Ground-state bootstrap of a soft mode with three components

On the whole of ℝ³, with ħ = 1, H = ½(p_x² + p_y² + p_z²) + V and
  V = −0.25(x² + y² + z²) + 0.5(x² + y² + z²)² − 0.5(x²y² + x²z² + y²z²) − x² + xyz.
Bound the ground energy E₀ on both sides.

Bounds, including derived ones, are rounded outwards (lower ones down, upper ones up). Widths, growth factors and percentages come from the printed numbers, and keep two significant digits.

Expanded, V = 0.5x⁴ + 0.5x²y² + 0.5x²z² + 0.5y⁴ + 0.5y²z² + 0.5z⁴ + xyz − 1.25x² − 0.25y² − 0.25z². The ground state is invariant under (y, z) → (−y, −z), (x, z) → (−x, −z) and (y, z) → (z, y). The partial derivatives of V are
  V_x = 2x³ + xy² + xz² + yz − 2.5x
  V_y = x²y + 2y³ + yz² + xz − 0.5y
  V_z = x²z + y²z + 2z³ + xy − 0.5z
Stationarity, ⟨[H, O]⟩ = 0, gives
  O = xp_x: ⟨p_x²⟩ = 2⟨x⁴⟩ + ⟨x²y²⟩ + ⟨x²z²⟩ + ⟨xyz⟩ − 2.5⟨x²⟩
  O = yp_y: ⟨p_y²⟩ = ⟨x²y²⟩ + 2⟨y⁴⟩ + ⟨y²z²⟩ + ⟨xyz⟩ − 0.5⟨y²⟩
So E₀ = ⟨ε⟩, with ε = 1.5x⁴ + 1.5x²y² + 1.5x²z² + 1.5y⁴ + 1.5y²z² + 1.5z⁴ + 2.5xyz − 2.5x² − 0.5y² − 0.5z².

Every state has ⟨O†O⟩ ≥ 0, and the ground state also has ⟨O†[H, O]⟩ ≥ 0, as O cannot lower its energy. For O = ∂_x + W, with a polynomial W, these are ⟨P⟩ ≥ 0 and ⟨N⟩ ≥ 0, where
  P = xV_x + W² − W_x, N = ½V_xx − 2WV_x + 0.5|∇W|², and likewise in the other variables.

From below:
  O = ∂_x + 0.5x + 0.3yz: P₁ = 2x⁴ + x²y² + x²z² + 0.09y²z² + 1.3xyz − 2.25x² − 0.5
  O = ∂_y + 1.3y + 0.3xz: P₂ = x²y² + 0.09x²z² + 2y⁴ + y²z² + 1.78xyz + 1.19y² − 1.3
  O = ∂_z + 1.3z + 0.3xy: P₃ = 0.09x²y² + x²z² + y²z² + 2z⁴ + 1.78xyz + 1.19z² − 1.3
  ε − 0.5P₁ − 0.5P₂ − 0.5P₃ = 0.5x⁴ + 0.455x²y² + 0.455x²z² + 0.5y⁴ + 0.455y²z² + 0.5z⁴ + 0.07xyz − 1.375x² − 1.095y² − 1.095z² + 1.55
This equals 0.34 + Σ vᵀGv, where the positive pivots of G's Gaussian elimination show that it is a sum of squares:
  v = (z², y², x², 1), G = [0.5, 0.2275, 0.2275, −0.5675; 0.2275, 0.5, 0.2075, −0.5475; 0.2275, 0.2075, 0.5, −0.6875; −0.5675, −0.5475, −0.6875, 1.21], pivots ≈ 0.50, 0.40, 0.37, 0.017
  v = (xy, z), G = [0.04, 0.035; 0.035, 0.04], pivots ≈ 0.040, 0.0094
Hence E₀ ≥ 0.34.

From above:
  O = ∂_x + 1.8x: N₄ = −7.2x⁴ − 3.6x²y² − 3.6x²z² − 3.6xyz + 12x² + 0.5y² + 0.5z² + 0.37
  O = ∂_y + 2.3y: N₅ = −4.6x²y² − 9.2y⁴ − 4.6y²z² − 4.6xyz + 0.5x² + 5.3y² + 0.5z² + 2.395
  O = ∂_z + 2.3z: N₆ = −4.6x²z² − 4.6y²z² − 9.2z⁴ − 4.6xyz + 0.5x² + 0.5y² + 5.3z² + 2.395
  −ε − 0.212N₄ − 0.197N₅ − 0.197N₆ = 0.0264x⁴ + 0.1694x²y² + 0.1694x²z² + 0.3124y⁴ + 0.3124y²z² + 0.3124z⁴ + 0.0756xyz − 0.241x² − 0.7486y² − 0.7486z² − 1.02207
This equals −1.67 + Σ vᵀGv:
  v = (z², y², x², 1), G = [0.3124, 0.1562, 0.0597, −0.3743; 0.1562, 0.3124, 0.0847, −0.3893; 0.0597, 0.0847, 0.0264, −0.1205; −0.3743, −0.3893, −0.1205, 0.64793], pivots ≈ 0.31, 0.23, 0.0022, 0.024
  v = (xz, y), G = [0.05, 0.0378; 0.0378, 0.03], pivots ≈ 0.050, 0.0014
Hence E₀ ≤ 1.67.

Give weight 1 to x, y and z and weight 2 to each momentum. Both conditions, for all O up to a total weight, and stationarity, for products of two such O, form a semidefinite program in the moments. Its least and greatest ⟨H⟩ bound E₀, and its duals are checked exactly. The width between the bounds is relative to the zero-point energy, E₀ − min V ≈ 1.86.

constraints | free moments | lower | upper | width | seconds
⟨V⟩ with position moments only | 7 | −0.8064 | none | — | 0.02
weight 2, without ⟨O†[H, O]⟩ ≥ 0 | 7 | 0.38 | none | — | 0.02
weight 2 (13 operators) | 9 | 0.38 | 1.64 | 0.68 | 0.04
weight 3 (32 operators) | 23 | 1.032 | 1.23 | 0.11 | 0.1
weight 4 (71 operators) | 44 | 1.05152 | 1.067 | 0.0083 | 0.4
weight 5 (140 operators) | 85 | 1.0517223 | 1.051820 | 5.3×10⁻⁵ | 2
weight 6 (259 operators) | 142 | 1.05172393 | 1.05172488 | 5.1×10⁻⁷ | 24

Trial states give E₀ ≤ 1.074 (Hartree product) and E₀ ≤ 1.05172401 (24 oscillator states a variable). The bootstrap's upper bound passes the first at weight 4.

With constraints left out at weight 5, each bound's distance from the opposite end of the best interval, [1.05172393, 1.05172401], grows by the factor in brackets:

restriction | lower | upper
momenta appear in no product | 1.024 (×16000) | 1.41 (×3700)
no O above weight 2 mixes variables | 0.989 (×37000) | 1.30 (×2600)
no O above weight 2 mixes three variables | 1.0517174 (×3.9) | 1.05210 (×3.9)
⟨O†O⟩ only without momenta | 1.0505 (×720) | 1.0580 (×65)
⟨O†[H, O]⟩ ≥ 0 only to weight 4, stationarity kept | 1.05152 (×120) | 1.067 (×160)

The same constraints bound other means. The further columns are uncertified.

mean of | certified at weight 5 | a loose optimum at weight 2, without ⟨O†[H, O]⟩ ≥ 0 | Hartree product state
x² | [0.58494, 0.58500] | 1.014 | 0.57
y² | [0.34429, 0.34431] | 0.42 | 0.34
x²y² | [0.18981, 0.18985] | 0.43 | 0.19
y²z² | [0.11509, 0.11511] | 0.18 | 0.11
x⁴ | [0.80960, 0.80973] | 1.027 | 0.77
p_x² | [0.50879, 0.50895] | 0.26 | 0.51

The loose optimum has ⟨x⁴⟩/⟨x²⟩² = 1.00, as if |x| took a single value, while the true ratio is in [2.365, 2.367]. O = x − 0.08yz − 0.09x³ − 0.03xy² − 0.03xz² has zero mean, ⟨O[H, O]⟩ ≤ 0.3571 and ⟨O²⟩ ≥ 0.437, so E₁ − E₀ ≤ 0.818 (diagonalization gives 0.813). A Gaussian with variances 0.48, 0.33 and 0.33 gives E₀ ≤ 1.1382, above the best upper bound by 4.6% of the zero-point energy.